Glauber dynamics of the Ising ferromagnet in a field on the ruby lattice 3.4.6.4

Every site of the ruby lattice 3.4.6.4 (each site has 2 hexagon bonds and 2 triangle bonds) has a spin + or −. A configuration's weight has a factor 5/3 per bond with equal spins and 2 per +. At rate 1 each site is redrawn given the rest. Bound the generator's least nonzero decay rate Δ, for all large periodic systems whose sides are multiples of 6 cells.

All bounds and ranges are rounded outwards (lower limits down, upper ones up). The percentage width comes from the printed bounds.

Dobrushin's bound. A one-site difference between two coupled copies heals at rate 1. It spreads to a neighbour no faster than its influence, the total variation by which it changes that neighbour's law. So Δ ≥ 1 − Σ influence. Throughout, outside neighbours are treated as independent, even if shared or adjacent, which only adds cases. A site's law, as one neighbour (the partner) changes, with one row for each value of its odds:
other neighbours | odds +:− without the partner | P(+) if the partner is +, − | influence (decimals rounded up)
hexagon bond:
hexagon +, triangle ++ | 250:27 | 1250/1331, 50/59 | 0.0917
hexagon +, triangle +− | 10:3 | 50/59, 2/3 | 32/177
hexagon +, triangle −− | 6:5 | 2/3, 18/43 | 32/129
hexagon −, triangle −− | 54:125 | 18/43, 162/787 | 0.2128
triangle bond:
hexagon ++, triangle + | 250:27 | 1250/1331, 50/59 | 0.0917
hexagon ++, triangle − | 10:3 | 50/59, 2/3 | 32/177
hexagon +−, triangle − | 6:5 | 2/3, 18/43 | 32/129
hexagon −−, triangle − | 54:125 | 18/43, 162/787 | 0.2128
Here 1 − (2·32/129 + 2·32/129) gives Δ ≥ 1/129.

Pairs. Minus the generator is a sum H of projectors hₓ = 1 − (conditional average over site x), which commute unless adjacent, so H² ≥ H + Σ{h,h′} over bonds. Also {h,h′} ≥ −c(h + h′), with c the two sites' maximal correlation given the rest. The largest distinct values:
bond | their odds without each other | joint weights | c²
hexagon | 6:5, 6:5 | [[36,18], [18,25]] | 576²/(54·43·54·43) = 1024/16641
triangle | 6:5, 6:5 | [[36,18], [18,25]] | 576²/(54·43·54·43) = 1024/16641
So the largest c on each bond equals the largest influence, and this gains nothing on Dobrushin.

The coefficient of h may depend on the other sites, which h leaves alone. An exact check shows {h,h′} + ah + a′h′ ≥ 0 with these a, listed by the site's odds without its partner, for partner +, −:
hexagon bond: 250:27 → 0.208, 0.021; 10:3 → 0.27, 0.08; 54:125 → 0.345, 0.208; 6:5 → 0.335, 0.162
triangle bond: 250:27 → 0.208, 0.021; 10:3 → 0.27, 0.08; 54:125 → 0.345, 0.208; 6:5 → 0.335, 0.162
Over its bonds, a site's a add up, for example, to 2·0.27 + 0.021 + 0.27 = 0.831 amid hexagon ++, triangle +−; 0.021 + 0.27 + 2·0.27 = 0.831 amid hexagon +−, triangle ++; 0.08 + 0.335 + 0.08 + 0.335 = 0.83 amid hexagon +−, triangle +−; 2·0.335 + 2·0.08 = 0.83 amid hexagon ++, triangle −−; 0.345 + 0.162 + 2·0.162 = 0.831 amid hexagon +−, triangle −−; 2·0.08 + 2·0.335 = 0.83 amid hexagon −−, triangle ++; 2·0.162 + 0.345 + 0.162 = 0.831 amid hexagon −−, triangle +−; 2·0.208 + 2·0.208 = 0.832 amid hexagon −−, triangle −−. The largest possible sum is 0.832, so Δ ≥ 0.168.

Clusters. A semidefinite program shares the products in H² among the bonds and the connected sets of k sites, so that each set's Σb{h,h′} + Σah is ≥ 0 for every boundary. Then Δ ≥ 1 − Σa, summed over the sets that contain a site.
k | shapes | boundary cases | Δ ≥ (each a constant) | Δ ≥ (each a depends on the neighbours) | unknowns in the latter | seconds
2 | 2 | 20 | 0.00774 | 0.171 | 16 | 0.02
3 | 3 | 108 | 0.0645 | 0.219 | 76 | 0.2
4 | 7 | 553 | 0.0948 | 0.269 | 217 | 6
Without the positive products of non-neighbours, k = 4 gives 0.211.

Upper bound. Δ ≤ ⟨H²⟩/⟨H⟩ for any test function. Take Σεₓuₓ, with u = 1, −1 on +, − and ε of one sign. With dₓ = hₓuₓ, the ratio is 1 + 2Σ_bonds Re(ε*ε′)⟨dd′⟩/Σ_sites |ε|²⟨d²⟩. Each average lies between its extremes over all boundary conditions of a surrounding patch:
patch | ⟨d²⟩ | ⟨dd′⟩ hexagon | ⟨dd′⟩ triangle | Δ ≤
8 sites (0.02 s) | 0.33 to 0.678 | −0.143 to −0.037 | −0.145 to −0.04 | 0.773
10 sites (0.02 s) | 0.337 to 0.619 | −0.122 to −0.039 | −0.12 to −0.042 | 0.739
14 sites (0.04 s) | 0.347 to 0.525 | −0.0934 to −0.0408 | −0.0932 to −0.0441 | 0.677
20 sites (0.8 s) | 0.352 to 0.45 | −0.0689 to −0.0427 | −0.0734 to −0.0454 | 0.609
Per cell, the last is 1 + (−12·0.0427 − 12·0.0454)/(6·0.45). So 0.269 ≤ Δ ≤ 0.609, a width of 56% of the upper bound.